Density-matrix bounds for HPSi as the Si–P bond stretches, (8e, 8o)

The model geometry is Cs, with these bond lengths in Å: Si–P 2.05; P–H 1.50. Angle: H–P–Si 61°. From there Si–P is set to r = 1.7, 2.05, 2.5, 3, 3.5, 4.1 and 5.1 Å, the pieces moving rigidly. At each point H is the Coulomb Hamiltonian of 8 electrons in the 8 natural orbitals of a ¹A′ CASSCF/cc-pVDZ solution, with 11 inner orbitals (9 a′, 2 a″) kept full. This finite model is defined by its integrals in double precision, and its lower bounds say nothing about the continuum.

Orbitals at 2.05 Å (Cs labels; main atomic weights):
1 (a′): σ(Si–P); P 3p 58%, Si 3s 24%
2 (a′): σ(P–H); P 3p 42%, H 1s 38%
3 (a′): on Si; Si 3s 57%, Si 3p 36%
4 (a″): π(Si–P); P 3p 62%, Si 3p 37%
5 (a″): π*(Si–P); Si 3p 62%, P 3p 37%
6 (a′): in-plane π*(Si–P); Si 3p 78%, P 3p 16%
7 (a′): σ*(Si–P, P–H); P 3p 33%, H 1s 31%, Si 3p 25%
8 (a′): σ*(Si–P, P–H); P 3p 37%, Si 3p 25%, H 1s 16%

E(r) is H's lowest singlet eigenvalue, in millihartree (mEh) from −630.192 hartree. The correlation energy will mean its depth below the restricted Hartree–Fock solution of H that is reached from Φ, the closed-shell determinant of these orbitals with most weight in that state. How do the lower bounds hold up along this path, and do MP2 or coupled cluster fall below them?

Energy bounds are rounded outwards (lower ones down, upper ones up), and MP2, CCSD and CCSD(T) energies towards E. The bounds' gaps, and the percentages that follow, come from the printed numbers.

⟨H⟩ is linear in the one- and two-electron density matrices (the moments), so its minimum under conditions that every state obeys is a lower bound, here certified in interval arithmetic. The minimizing moments are called the optimum. With annihilators a, occupations n = a†a and their total N, ⟨B†B⟩ ≥ 0 for any linear combination B of monomials aa (D), a†a† (Q) or a†a (G). For aaa (T1) or a†aa (T2), the three-electron terms cancel in ⟨B†B + BB†⟩ ≥ 0. The moments are spin-invariant, and obey the sum rules ⟨X(N − 8)⟩ = ⟨XS_z⟩ = 0 for X = 1 or a†a.

Full CI gives the trial state Ψ (¹A′), which is numerically exact, so the gaps below are the lower bounds' own slack.
r | natural occupations | weight of Φ | correlation energy | E ≤
1.7 Å | 1.99 1.97 1.96 1.95 0.04 0.04 0.03 0.02 | 0.94 | 65.7 | 29.936
2.05 Å | 1.98 1.96 1.94 1.93 0.08 0.05 0.03 0.03 | 0.91 | 79.7 | −80.105
2.5 Å | 1.97 1.95 1.92 1.82 0.19 0.08 0.05 0.03 | 0.84 | 107 | −49.213
3 Å | 1.97 1.95 1.81 1.54 0.46 0.18 0.05 0.03 | 0.67 | 143 | 1.546
3.5 Å | 1.97 1.96 1.56 1.23 0.77 0.44 0.05 0.03 | 0.45 | 161 | 25.217
4.1 Å | 1.97 1.96 1.28 1.07 0.93 0.72 0.04 0.03 | 0.28 | 162 | 33.024
5.1 Å | 1.97 1.96 1.08 1.01 0.99 0.92 0.04 0.03 | 0.20 | 163 | 35.101

Lower bounds, with each gap as a share of the correlation energy:
r | DQ | DQG | DQG+T1 | DQG+T1+T2
1.7 Å | −274 (463%) | 11.52 (28%) | 24.94 (7.6%) | 29.530 (0.62%)
2.05 Å | −702 (780%) | −99.00 (24%) | −85.63 (6.9%) | −80.714 (0.76%)
2.5 Å | −1114 (995%) | −68.72 (18%) | −56.53 (6.8%) | −50.463 (1.2%)
3 Å | −1399 (979%) | −14.94 (12%) | −5.22 (4.7%) | −0.189 (1.2%)
3.5 Å | −1616 (1019%) | 13.61 (7.2%) | 21.55 (2.3%) | 24.202 (0.63%)
4.1 Å | −1802 (1133%) | 23.53 (5.9%) | 31.01 (1.2%) | 32.787 (0.15%)
5.1 Å | −2057 (1283%) | 28.33 (4.2%) | 34.385 (0.44%) | 35.071 (0.018%)
mean seconds | 0.2 | 0.3 | 0.6 | 4.9

Next is the DQG optimum, uncertified. An eigenvalue is the least value of a condition's mean square over B with coefficients of norm 1 (– if above −10⁻⁵).
r | DQG gap | largest difference from Ψ's occupations | T1 eigenvalue | T2 eigenvalue | gap closed by T1
1.7 Å | 18.416 | 0.020 | −0.020 | −0.026 | 73%
2.05 Å | 18.895 | 0.021 | −0.022 | −0.030 | 71%
2.5 Å | 19.507 | 0.028 | −0.023 | −0.032 | 62%
3 Å | 16.486 | 0.029 | −0.024 | −0.036 | 59%
3.5 Å | 11.607 | 0.034 | −0.040 | −0.057 | 68%
4.1 Å | 9.494 | 0.067 | −0.046 | −0.077 | 79%
5.1 Å | 6.771 | 0.042 | −0.055 | −0.098 | 89%

At 2.05 Å, Ψ has the leading weights |22220000⟩ 0.909, |22202000⟩ 0.023, |22020200⟩ 0.016 (digits are occupations of that point's natural orbitals, in order). The DQG optimum violates T1, for example on orbitals 1 [σ(Si–P)], 3 [on Si], 5 [π*(Si–P)] and 6 [in-plane π*(Si–P)]. Take B₁ = a₆↑a₅↑a₁↑ and B₂ = a₆↑a₅↑a₃↑ (braces are anticommutators).
rounded mean of | Ψ | DQG
{B₁†, B₁} = n₁↑n₅↑n₆↑ + (1−n₁↑)(1−n₅↑)(1−n₆↑) = 1 − n₁↑ − n₅↑ − n₆↑ + n₁↑n₅↑ + n₁↑n₆↑ + n₅↑n₆↑ | 0.009 | 0.014
{B₂†, B₂} = n₃↑n₅↑n₆↑ + (1−n₃↑)(1−n₅↑)(1−n₆↑) | 0.005 | −0.002
{B₁†, B₂} = [n₅↑n₆↑ − (1−n₅↑)(1−n₆↑)]a†₁↑a₃↑ = −(1 − n₅↑ − n₆↑)a†₁↑a₃↑ | −0.003 | −0.010
The last column's −0.002 for B₂ is already impossible, and the cross term makes it worse. For B = B₁ + 2B₂, ⟨B†B + BB†⟩ = 0.014 − 4×0.002 − 4×0.010 = −0.034, against 0.017 in Ψ. Alone, this 2×2 block gives E ≥ −98.70, closing 1.6% of the gap.

That optimum also violates T2, for example on orbitals 2 [σ(P–H)], 3 [on Si], 4 [π(Si–P)], 5 [π*(Si–P)] and 6 [in-plane π*(Si–P)]. Take B₁ = a†₅↓a₃↓a₂↑ and B₂ = a†₄↓a₆↑a₃↓.
rounded mean of | Ψ | DQG
{B₁†, B₁} = n₂↑n₃↓(1−n₅↓) + (1−n₂↑)(1−n₃↓)n₅↓ = n₅↓ + n₂↑n₃↓ − n₂↑n₅↓ − n₃↓n₅↓ | 0.924 | 0.934
{B₂†, B₂} = n₃↓(1−n₄↓)n₆↑ + (1−n₃↓)n₄↓(1−n₆↑) | 0.010 | 0.000
{B₁†, B₂} = −[n₃↓ + (1−n₃↓)]a†₂↑a†₄↓a₆↑a₅↓ = −a†₂↑a†₄↓a₆↑a₅↓ | −0.046 | −0.077
In the last column B₂ has a mean square of about zero, which by Cauchy–Schwarz leaves no room for such a cross term. For B = B₁ + 8B₂, ⟨B†B + BB†⟩ = 0.934 + 64×0.000 − 16×0.077 = −0.298, against 0.828 in Ψ. Alone, this 2×2 block gives E ≥ −98.87, closing 0.7% of the gap.

At 2.5 Å, where the DQG gap is largest in mEh, Ψ has the leading weights |22220000⟩ 0.838, |22202000⟩ 0.066, |22111100⟩ 0.017. The DQG optimum violates T1, for example on orbitals 1, 2 [σ(Si–P, P–H)], 4 [π(Si–P)] and 8 [σ*(P–H)]. Take B₁ = a₈↑a₄↑a₂↑ and B₂ = a₈↑a₄↑a₁↑.
rounded mean of | Ψ | DQG
{B₁†, B₁} = n₂↑n₄↑n₈↑ + (1−n₂↑)(1−n₄↑)(1−n₈↑) = 1 − n₂↑ − n₄↑ − n₈↑ + n₂↑n₄↑ + n₂↑n₈↑ + n₄↑n₈↑ | 0.010 | 0.007
{B₂†, B₂} = n₁↑n₄↑n₈↑ + (1−n₁↑)(1−n₄↑)(1−n₈↑) | 0.007 | −0.002
{B₁†, B₂} = [n₄↑n₈↑ − (1−n₄↑)(1−n₈↑)]a†₂↑a₁↑ = −(1 − n₄↑ − n₈↑)a†₂↑a₁↑ | 0.006 | 0.007
The last column's −0.002 for B₂ is already impossible, and the cross term makes it worse. For B = B₁ − B₂, ⟨B†B + BB†⟩ = 0.007 − 0.002 − 2×0.007 = −0.009, against 0.005 in Ψ. Alone, this 2×2 block gives E ≥ −68.56, closing 0.8% of the gap.

That optimum also violates T2, for example on orbitals 1, 2 [σ(Si–P, P–H)], 5 [π*(Si–P)] and 8 [σ*(P–H)]. Take B₁ = a†₅↓a₈↑a₂↓ and B₂ = a†₅↓a₈↑a₁↓.
rounded mean of | Ψ | DQG
{B₁†, B₁} = n₂↓(1−n₅↓)n₈↑ + (1−n₂↓)n₅↓(1−n₈↑) = n₅↓ − n₂↓n₅↓ + n₂↓n₈↑ − n₅↓n₈↑ | 0.012 | 0.009
{B₂†, B₂} = n₁↓(1−n₅↓)n₈↑ + (1−n₁↓)n₅↓(1−n₈↑) | 0.009 | 0.000
{B₁†, B₂} = [(1−n₅↓)n₈↑ − n₅↓(1−n₈↑)]a†₂↓a₁↓ = −(n₅↓ − n₈↑)a†₂↓a₁↓ | 0.007 | 0.010
In the last column B₂ has a mean square of about zero, which by Cauchy–Schwarz leaves no room for such a cross term. For B = B₁ − B₂, ⟨B†B + BB†⟩ = 0.009 + 0.000 − 2×0.010 = −0.011, against 0.007 in Ψ. Alone, this 2×2 block gives E ≥ −68.56, closing 0.8% of the gap.

At 5.1 Å, Ψ has the leading weights |22111100⟩ 0.236, |22220000⟩ 0.204, |22202000⟩ 0.196. The DQG optimum violates T1, for example on orbitals 3 [σ(Si–P)], 4 [π(Si–P)], 5 [π*(Si–P)] and 6 [σ*(Si–P)]. Take B₁ = a₆↑a₄↓a₄↑ and B₂ = a₅↑a₄↑a₃↓.
rounded mean of | Ψ | DQG
{B₁†, B₁} = n₄↑n₄↓n₆↑ + (1−n₄↑)(1−n₄↓)(1−n₆↑) = 1 − n₄↑ − n₄↓ − n₆↑ + n₄↑n₄↓ + n₄↑n₆↑ + n₄↓n₆↑ | 0.373 | 0.492
{B₂†, B₂} = n₃↓n₄↑n₅↑ + (1−n₃↓)(1−n₄↑)(1−n₅↑) | 0.166 | 0.033
{B₁†, B₂} = −[n₄↑ + (1−n₄↑)]a†₄↓a†₆↑a₅↑a₃↓ = −a†₄↓a†₆↑a₅↑a₃↓ | −0.245 | −0.189
In the last column the cross term's size exceeds the Cauchy–Schwarz limit √(0.492×0.033) = 0.127. For B = B₁ + 2B₂, ⟨B†B + BB†⟩ = 0.492 + 4×0.033 − 4×0.189 = −0.132, against 0.057 in Ψ. Alone, this 2×2 block gives E ≥ 28.36, closing 0.4% of the gap.

MP2, CCSD (iterated from the CISD amplitudes) and CCSD(T) are floating-point values for the same H, on the restricted Hartree–Fock solution that Φ relaxes to. A value below a lower bound is marked with the first rung that shows it. A – means that the method was not run, the reference being too poor, or did not converge. Unmarked values lie above E.
r | HOMO–LUMO gap (hartree) | MP2 | CCSD | CCSD(T)
1.7 Å | 0.55 | 47.4 | 31.22 | 30.27
2.05 Å | 0.42 | −60.7 | −78.14 | −79.53
2.5 Å | 0.30 | −25.3 | −45.5 | −47.83
3 Å | 0.24 | 81.1 | 11.0 | −20.9 < DQG
3.5 Å | 0.21 | 155.5 | 36.1 | −23.1 < DQG
4.1 Å | 0.21 | 169.0 | – | –
5.1 Å | 0.22 | 172.9 | – | –
CCSD(T) is below this H's exact energy at 3 Å and 3.5 Å, at 3.5 Å by at least 24.202 − (−23.1) = 47.302 mEh (29% of the correlation energy).

One point's lower bound and another's upper bound enclose E(5.1 Å) − E(2.05 Å), which the trial energies put at 115.206.
conditions | at least | at most | width over that
DQG | 28.33 − (−80.105) = 108.435 | 35.101 − (−99.00) = 134.101 | 22%
DQG+T1 | 34.385 − (−80.105) = 114.49 | 35.101 − (−85.63) = 120.731 | 5.4%
DQG+T1+T2 | 35.071 − (−80.105) = 115.176 | 35.101 − (−80.714) = 115.815 | 0.55%
DQG proves that 2.05 Å is the lowest of these points in this orbital space, whereas DQ cannot rule out 1.7 Å, 2.5 Å, 3 Å, 3.5 Å, 4.1 Å or 5.1 Å.